Casimir bounds for spins 1 on a polyhedron of 4 triangles and 12 quadrilaterals

All 16 sites have spin s = 1. H = Σ J Sᵢ·Sⱼ over 30 bonds:
J = 1 on the path 1–2–…–16, 1–3, 1–12, 2–8, 4–8, 4–12, 4–13, 4–16, 5–7, 6–13, 8–12, 8–13, 9–11, 10–13, 12–15, 14–16
Bound E₀, the lowest of its 4.3×10⁷ energies, by splitting H into solvable pieces.

Bounds are rounded outwards (lower ones down, upper ones up). Gaps, the slack and its shares come from the printed numbers.

If H is a sum of pieces, E₀ is at least the sum of their lowest eigenvalues. S(A) sums the spins on the sites A, so S(A)² = Σ s(s+1) + 2Σ Sᵢ·Sⱼ. Two such spins of sizes a and b, coupled to c (written a ⊗ b → c), have S(A)·S(B) = [c(c+1) − a(a+1) − b(b+1)]/2. Images are under the 24 symmetries generated by (2 3)(4 8)(5 7)(9 16)(10 14)(11 15), (1 2 3)(4 12 8)(5 15 9)(6 14 10)(7 16 11) and (1 5 9 14)(2 6 11 16)(3 7 10 15)(4 8 13 12).

Minimizing each bond, E₀ ≥ −30×1×(1 + 1) = −60. That would need S₄·S(3,5,8,12,13,16) = −6×2 = −12, below its minimum −7.

A star is a site with some of its neighbours. A linear program shares the couplings among stars:
  0.5 S₄·S(3,5,8,12,13,16) ≥ −0.5×1×(6 + 1) = −3.5 [4 images]
  0.5 S₁·S(2,3,12) ≥ −0.5×1×(3 + 1) = −2 [12 images]
Pairs in several pieces get their full J: 2×0.5 = 1 on 1–2, 1–12, 4–8 (and pairs equivalent by symmetry). So E₀ ≥ −4×3.5 − 12×2 = −38. No weights do better: ⟨Sᵢ·Sⱼ⟩ = −4/3 on 1–2, 1–12; −1 on 4–8 (and images) obeys all such inequalities at this energy. But it makes S(4,8,12,13)² = 8 + 2×(−6×1) = −4, below its minimum 0.

Adding triangles and tetrahedra:
  S₄·S(3,5,16) ≥ −1×(3 + 1) = −4; likewise S₈·S(2,7,9), S₁₂·S(1,11,15) and S₁₃·S(6,10,14)
  0.5 S(4,8,12,13)² ≥ 0
  0.5 S(1,2,3)² ≥ 0; likewise S(5,6,7)², S(9,10,11)² and S(14,15,16)²
Subtract the squares' s(s+1) terms, 8×2 = 16. So E₀ ≥ −4×4 − 16 = −32. Bicliques such as S(1,4)·S(3,12) gain nothing.

S(A)², S(B)² and S(A)·S(B) commute, so mixed pieces are solvable too, bonded or not:
  0.496 S₄·S(3,5,8,12,13,16) + 0.05 S(3,5,8,12,13,16)² is least at 1 ⊗ 4 → 3: 0.496×(−5) + 0.05×20 = −1.48 [4 images]
  −0.036 S(1,2,3)·S(4,10,13) + 0.03 S(1,2,3)² + 0.004 S(4,10,13)² is least at 1 ⊗ 3 → 4: −0.036×3 + 0.03×2 + 0.004×12 = 0 [12 images]
  −0.104 S₄·S(1,2,6,7,8) + 0.018 S(1,2,6,7,8)² is least at 1 ⊗ 2 → 3: −0.104×2 + 0.018×6 = −0.1 [12 images]
  0.32 S₁·S(2,3,12) + 0.054 S(2,3,12)² is least at 1 ⊗ 2 → 1: 0.32×(−3) + 0.054×6 = −0.636 [12 images]
  0.14 S₄·S(3,5,16) − 0.068 S(3,5,16)² is least at 1 ⊗ 3 → 2: 0.14×(−4) − 0.068×12 = −1.376 [4 images]
Pairs in several pieces get their full J: 2×0.32 + 0.108 + 3×0.06 + 2×0.036 = 1 on 1–2; 0.108 + 0.1 + 0.036 − 0.036 − 2×0.104 = 0 on 1–4; 0.036 − 0.036 = 0 on 1–5; 2×0.036 − 2×0.036 = 0 on 1–6; 0.1 + 0.036 − 0.136 = 0 on 1–11; 0.496 + 0.32 + 0.14 + 2×0.036 + 0.008 − 0.036 = 1 on 1–12; 0.1 + 0.008 − 3×0.036 = 0 on 1–13; 2×0.496 + 2×0.1 + 2×0.008 − 2×0.104 = 1 on 4–8 (and pairs equivalent by symmetry). Subtract the squares' s(s+1) terms, 4.632×2 = 9.264. So E₀ ≥ −4×1.48 − 12×0.1 − 12×0.636 − 4×1.376 − 9.264 = −29.52.

Any state's mean energy bounds E₀ from above. A collinear state with 2, 4, 6, 7, 9, 10, 12, 14 down frustrates 1–3, 4–12, 6–7, 8–13, 9–10, 15–16 and gives −24×1 + 6×1 = −18. In a coupled state Sᵢ acts as gᵢS(A) (projection theorem), with g = 1 at first. Joining A to B adds the energy K times the product S(A)·S(B), where K = Σ J gᵢgⱼ over the bonds between them:
  Align S(2,9,13) to 3: g = 1/3.
  Align S(3,12,16) to 3: g = 1/3.
  Align S(4,11,15) to 3: g = 1/3.
  Align S(6,8,10,14) to 4: g = 1/4.
  S₁ with S(3,12,16), 1 ⊗ 3 → 2: product (6 − 2 − 12)/2 = −4, K = 2×1×(1/3) = 2/3, energy −8/3; g scales by (2 − 4)/6 = −1/3 and 4/3.
  S(1,3,12,16) with S(4,11,15), 2 ⊗ 3 → 1: product (2 − 6 − 12)/2 = −8, K = 6×1×(1/3)×(4/9) = 8/9, energy −64/9; g scales by (6 − 8)/2 = −1 and 2.
  S(1,3,4,11,12,15,16) with S₇, 1 ⊗ 1 → 2: product (6 − 2 − 2)/2 = 1, K = 0, energy 0; g scales by 1/2 and 1/2.
  S(1,3,4,7,11,12,15,16) with S₅, 2 ⊗ 1 → 1: product (2 − 6 − 2)/2 = −3, K = 1×(1/3) + 1×(1/2) = 5/6, energy −2.5; g scales by (6 − 3)/2 = 3/2 and −1/2.
  S(1,3,4,5,7,11,12,15,16) with S(6,8,10,14), 1 ⊗ 4 → 3: product (12 − 2 − 20)/2 = −5, K = 3×1×(1/4)×(1/2) + 1×(−1/2)×(1/4) + 2×1×(1/4)×(3/4) + 2×1×(−1/3)×(1/4) = 11/24, energy −55/24; g scales by (2 − 5)/12 = −1/4 and 5/4.
  S(1,3…8,10,11,12,14,15,16) with S(2,9,13), 3 ⊗ 3 → 0: product (0 − 12 − 12)/2 = −12, K = 1×(−1/16)×(1/3) + 2×1×(1/12)×(1/3) + 2×1×(−1/8)×(1/3) + 7×1×(5/16)×(1/3) = 49/72, energy −49/6.
So E₀ ≤ −8/3 − 64/9 − 2.5 − 55/24 − 49/6 = −1637/72, with S = 0.

method | certified E₀ | relative gap to −25.658
30 bonds | ≥ −60.000 | 134%
+ 276 stars | ≥ −38.000 | 48%
+ 9 triangles and tetrahedra | ≥ −32.000 | 25%
+ 15 bicliques | ≥ −32.000 | 25%
44 pieces as above | ≥ −29.520 | 15%
best mixed pieces found on pairs, ≤ 6 connected sites, stars or bicliques (<0.1 s) | ≥ −29.502 | 15%
SDP, ⟨O†O⟩ ≥ 0 for O linear in the spins (9 moments, <0.1 s) | ≥ −38.966 | 52%
SDP, O quadratic (357 moments, 0.7 s) | ≥ −27.041 | 5.4%
collinear | ≤ −18.000 | 30%
coupled | ≤ −22.736 | 11%
matrix-product state (80 multiplets kept, S = 0, 3 s) | ≤ −25.658 | 0

Uncertified ⟨Sᵢ·Sⱼ⟩, averaged over images, in the matrix-product state (coupled state in brackets): −0.750 (−0.500) on 1–2, −1.187 (−1.188) on 1–12, −0.402 (−0.413) on 4–8. The last split's slack, −25.658 + 29.52 = 3.862, divides among its pieces by how far their means in that state (from unrounded correlations) exceed their minima:
piece | mean | minimum | share with images
0.32 S₁·S(2,3,12) + 0.054 S(2,3,12)² | −0.528 | −0.636 | 34%
−0.036 S(1,2,3)·S(4,10,13) + 0.03 S(1,2,3)² + 0.004 S(4,10,13)² | 0.071 | 0 | 22%
−0.104 S₄·S(1,2,6,7,8) + 0.018 S(1,2,6,7,8)² | −0.044 | −0.1 | 17%
0.14 S₄·S(3,5,16) − 0.068 S(3,5,16)² | −1.218 | −1.376 | 16%
0.496 S₄·S(3,5,8,12,13,16) + 0.05 S(3,5,8,12,13,16)² | −1.381 | −1.48 | 10%
Rounding makes the shares total 99%.